TE gap above band 1 of a hexagonal photonic crystal of round holes, with plane group p6mm

Light in the plane of an infinite crystal obeys −∇·(∇H/ε) = (2πν)² H, for the field perpendicular to the plane, where ν is 1 over the vacuum wavelength. The cell is spanned by two unit vectors 120° apart. With centres in fractional coordinates, ε = 1 in a disc of radius 0.41 centred at (0, 0); and ε = 9 elsewhere. Bound max ν₁(k) and min ν₂(k) over the Brillouin zone.

Bounds, including that on |k|, are rounded outwards (lower ones down, upper ones up). So are the percentages that bound gap/midgap, which come from the printed bounds on ν.

Wave vectors are listed in the reciprocal basis, so exp(2πi G·r) is periodic for integers G = (h, j), and |G|² = (4/3)[h² + hj + j²]. The discs fill f = π×0.41²/(√3/2) ≈ 0.6098 of the cell. So 1/ε has mean 0.6532 and Fourier coefficients (8/9) × f F S, where F = 2J₁(x)/x at x = 2π|G| × radius, and S is the mean of exp(−2πi G·r) over the centres. These are the first few, with each entry calculated from unrounded values:

G | G² | x | F | S | coefficient
(1, 0) | 4/3 | 2.97 | 0.234 | 1 | 0.1270
(1, 1) | 4 | 5.15 | −0.132 | 1 | −0.0717
(2, 0) | 16/3 | 5.95 | −0.096 | 1 | −0.0522
(2, 1) | 28/3 | 7.87 | 0.054 | 1 | 0.0295
(3, 0) | 12 | 8.92 | 0.057 | 1 | 0.0308
(2, 2) | 16 | 10.30 | −0.006 | 1 | −0.0034
(3, 1) | 52/3 | 10.73 | −0.024 | 1 | −0.0129

Write [g] for a function's matrix in the kept plane waves. Ritz's method, with [1/ε], gives upper bounds. By Cauchy–Schwarz, multiplication by a positive g is at least the operator that is [1/g]⁻¹ on those waves and 0 on the rest. Apply that to g = 1/ε − 1/c, with a constant c > 9. The omitted waves then decouple and see ε = c. So replacing [1/ε] by 1/c + [1/g]⁻¹ gives lower bounds, so long as each omitted wave has |k + G|² ≥ cν².

For example, at k = (1/2, 0) keep the two waves with |k + G|² = 1/3, the next having 1. The better standing wave puts 0.6098 − 0.1429 of its squared gradient in the discs, so its Ritz value is ν² ≈ (1/3)×(0.4669/1 + 0.5331/9), and ν₁ ≤ 0.419. For ν = 0.228, c ≈ 19.24, and the replacement's smaller eigenvalue is 1/c + 1/(0.4669×1.0548 + 0.5331×16.910) ≈ 0.1572, at least ν²/|k|² ≈ 0.1560. So ν₁ ≥ 0.228 there.

Symmetry and time reversal leave 1/12 of the zone, a triangle with corners Γ = (0, 0), M = (1/2, 0) and K = (1/3, 1/3). There |k| ≤ 0.6667, so c = (least omitted |G| − 0.6667)²/0.62², rounded down, serves up to ν = 0.62. The usual inverse rule, [ε]⁻¹, is the limit c → ∞, which has no such guarantee. Where a coarse search puts the edges:

waves | next G² | c | ν₁ at K | ν₂ at M | ν₂ by the inverse rule | time
19 | 28/3 | 14.8 | [0.274, 0.386] | [0.408, 0.501] | 0.439 | 7 ms
61 | 76/3 | 49.6 | [0.286, 0.317] | [0.438, 0.482] | 0.441 | 11 ms
199 | 76 | 168 | [0.288, 0.302] | [0.444, 0.465] | 0.445 | 56 ms
595 | 676/3 | 535 | [0.2886, 0.2959] | [0.446, 0.459] | 0.447 | 0.7 s

With 595 waves, the symmetry points and corners have:

k | vacuum ν² | ν₁ | ν₂
Γ | 0, 4/3 (×6) | [0.000, 0.001] | [0.578, 0.601]
M | 1/3 (×2) | [0.262, 0.270] | [0.446, 0.459]
K | 4/9 (×3) | [0.288, 0.296] | [0.476, 0.490]

The quadratic form is convex in k. So on a triangle, the top Ritz value in the centre's lowest state is greatest at a corner, and bounds ν₁ from above. Five triangles give ν₁ ≤ 0.350:

corners | its ν there
Γ, (1/4, 0), (1/6, 1/6) | 0.118, 0.178, 0.210
(1/6, 1/6), (1/3, 1/12), (1/4, 1/4) | 0.204, 0.249, 0.277
(1/4, 0), M, (1/6, 1/6) | 0.185, 0.334, 0.215
(1/4, 1/4), (1/3, 1/12), K | 0.271, 0.271, 0.339
(1/3, 1/12), M, K | 0.269, 0.295, 0.350

For ν₂, take the lower-bound form, replace it by its tangent in k at the centre, and add a large penalty, of rank one, on its own lowest state there. The least eigenvalue is then at most ν₂², and concave in k, so it's least at a corner. Five triangles give ν₂ ≥ 0.418:

corners | its ν there
Γ, (1/4, 0), (1/6, 1/6) | 0.574, 0.532, 0.529
(1/6, 1/6), M, K | 0.509, 0.418, 0.430
(1/4, 0), (1/3, 1/12), (1/6, 1/6) | 0.534, 0.472, 0.539
(1/4, 0), (3/8, 0), (1/3, 1/12) | 0.532, 0.475, 0.476
(3/8, 0), M, (1/3, 1/12) | 0.475, 0.430, 0.476

Now bisect the worst cell repeatedly, each half keeping its parent's bound if that is better.

triangles | max ν₁ ≤ | min ν₂ ≥ | gap/midgap ≥ | time
1 + 1 | 0.403 | 0.365 | not proved | 0.3 s
5 + 5 | 0.350 | 0.418 | 17.7% | 1.9 s
20 + 20 | 0.297 | 0.446 | 40.1% | 8.8 s
80 + 80 | 0.296 | 0.446 | 40.4% | 32 s

So 0.296 < ν < 0.446 has no TE mode. Conversely ν₁ ≥ 0.2886 at K and ν₂ ≤ 0.459 at M, which encloses both edges and limits the ratio to 45.6%. Before rounding, the cutoff's uncertainty in those two levels makes up nearly all of the enclosures' combined width. Those two Ritz states hold 88% and 31% of their electric energy where ε = 9.

TM modes fill this gap: band 2 runs from below 0.281 at K to above 0.42 at Γ and band 3 runs from below 0.418 at K to above 0.479 at Γ.

With 301 waves and other sizes:

radius | max ν₁ | min ν₂
0.35 | [0.253, 0.258] | [0.360, 0.375]
0.39 | [0.273, 0.282] | [0.415, 0.432]
0.43 | [0.308, 0.324] | [0.475, 0.491]
0.47 | [0.379, 0.424] | [0.523, 0.534]

Raising ε anywhere lowers every frequency, so 0.324 < ν < 0.415 stays free of TE modes even if each radius errs independently by up to 0.02.